Frustrating spins 1 on an 8-site fragment of the face-centred cubic lattice

All 8 sites have spin s = 1. H = Σ J Sᵢ·Sⱼ over 14 bonds:
J = 2 on 1–3, 2–3, 3–4
J = 1 on 3–5, 3–6, 5–7, 5–8, 6–7, 6–8
J = x on 1–4, 2–5, 2–6, 5–6, 7–8
As x rises from 0, bound the first point x* at which the ground state's total spin changes.

Bounds are rounded outwards (lower ones down, upper ones up), and the intercepts and slopes of the states' lines are rounded up. Percentages come from the printed bounds.

Write H = A + xB. For x ≤ 0, Lieb–Mattis applies to the sublattices {1,2,4,5,6} and {3,7,8}, of spins 5×1 = 5 and 3×1 = 3, so S = 2. Let E be the lowest energy with S = 2, and F that of the other 8 sectors. Certified diagonalization (<0.1 s) gives, at x = 0:
S | multiplets | energy ≥ | slope ⟨B⟩ ≤
0 | 91 | −11.158 | 1.692
1 | 232 | −13.151 | 2.659
2 | 280 | −15.146 | 4.644
3 | 238 | −14.144 | 4.426
4 | 154 | −12.362 | 4.478
5 | 76 | −9.632 | 4.697
The 3 sectors left out have energy ≥ −5.874.

Split B into solvable pieces, with S(…) summing spins:
  0.5 S(2,5,6)² ≥ 0
  S₁·S₄ ≥ −1×(1 + 1) = −2
  S₇·S₈ ≥ −1×(1 + 1) = −2
Subtract the squares' s(s+1) terms, 1.5×2 = 3. So B ≥ −2 − 2 − 3 = −7. By Weyl, F ≥ −14.144 − 7x while E's state at x = 0 gives E ≤ −15.145 + 4.644x, so x* ≥ 1.001/11.644 ≥ 0.0859.

E and F are concave, so they lie above their chords and below their states' lines ⟨A⟩ + x⟨B⟩. The spin holds while one of E's lines is under F's chords, and has changed once one of F's lines is under E's chords. A coarse scan first finds the spin changed at x = 1.5, so start there.
x = 1.5: E ≥ −12.501 with line −7.999 − 2.999x, and F ≥ −13.539 (S = 0) with line −4.814 − 5.816x.
  −15.145 + 4.644x minus F's chord is −1.001 at 0 and 5.36 at 1.5, so x* ≥ 1.5×1.001/6.361 ≥ 0.23.
  −4.814 − 5.816x minus E's chord is 10.332 at 0 and −1.037 at 1.5, so x* ≤ 1.5×10.332/11.369 ≤ 1.37.
x = 1: E ≥ −11.867 with line −13.143 + 1.278x, and F ≥ −11.849 (S = 1) with line −11.15 − 0.698x.
  −15.145 + 4.644x minus F's chord is −1.001 at 0 and 1.348 at 1, so x* ≥ 1×1.001/2.349 ≥ 0.42.
  −4.814 − 5.816x minus E's chord is 1.237 at 1 and −1.037 at 1.5, so x* ≤ 1 + 0.5×1.237/2.274 ≤ 1.28.
x = 0.7: E ≥ −12.402 with line −14.126 + 2.466x, and F ≥ −11.991 (S = 1) with line −12.933 + 1.348x.
  [0, 0.7] is safe: at worst, where two of E's lines meet at 1.019/2.178, −12.972 < −12.705.
  [0.7, 1] is safe: at worst, at 1, −11.865 < −11.849.
  −13.143 + 1.278x minus F's chord is −0.016 at 1 and 2.313 at 1.5, so x* ≥ 1 + 0.5×0.016/2.329 ≥ 1.00.
x = 1.1: E ≥ −11.75 with line −12.931 + 1.075x, and F ≥ −11.93 (S = 1) with line −10.944 − 0.895x.
  −13.143 + 1.278x minus F's chord is −0.016 at 1 and 0.1928 at 1.1, so x* ≥ 1 + 0.1×0.016/0.2088 ≥ 1.0076.
  −11.15 − 0.698x minus E's chord is 0.019 at 1 and −0.1678 at 1.1, so x* ≤ 1 + 0.1×0.019/0.1868 ≤ 1.0102.

So 1.0076 ≤ x* ≤ 1.0102. The width is 0.26% of the lower end, and Weyl's bound reached 8.5% of that end. To first order in x, S = 1 would cross at (−13.151 + 15.146)/(4.644 − 2.659) ≈ 1.01. Classical spins start to cant near 0.500. Further diagonalization finds a ground state with S = 1 at x = 1.02; S = 0 at x = 1.5, 2 and 3; S = 1 at x = 5 and 10.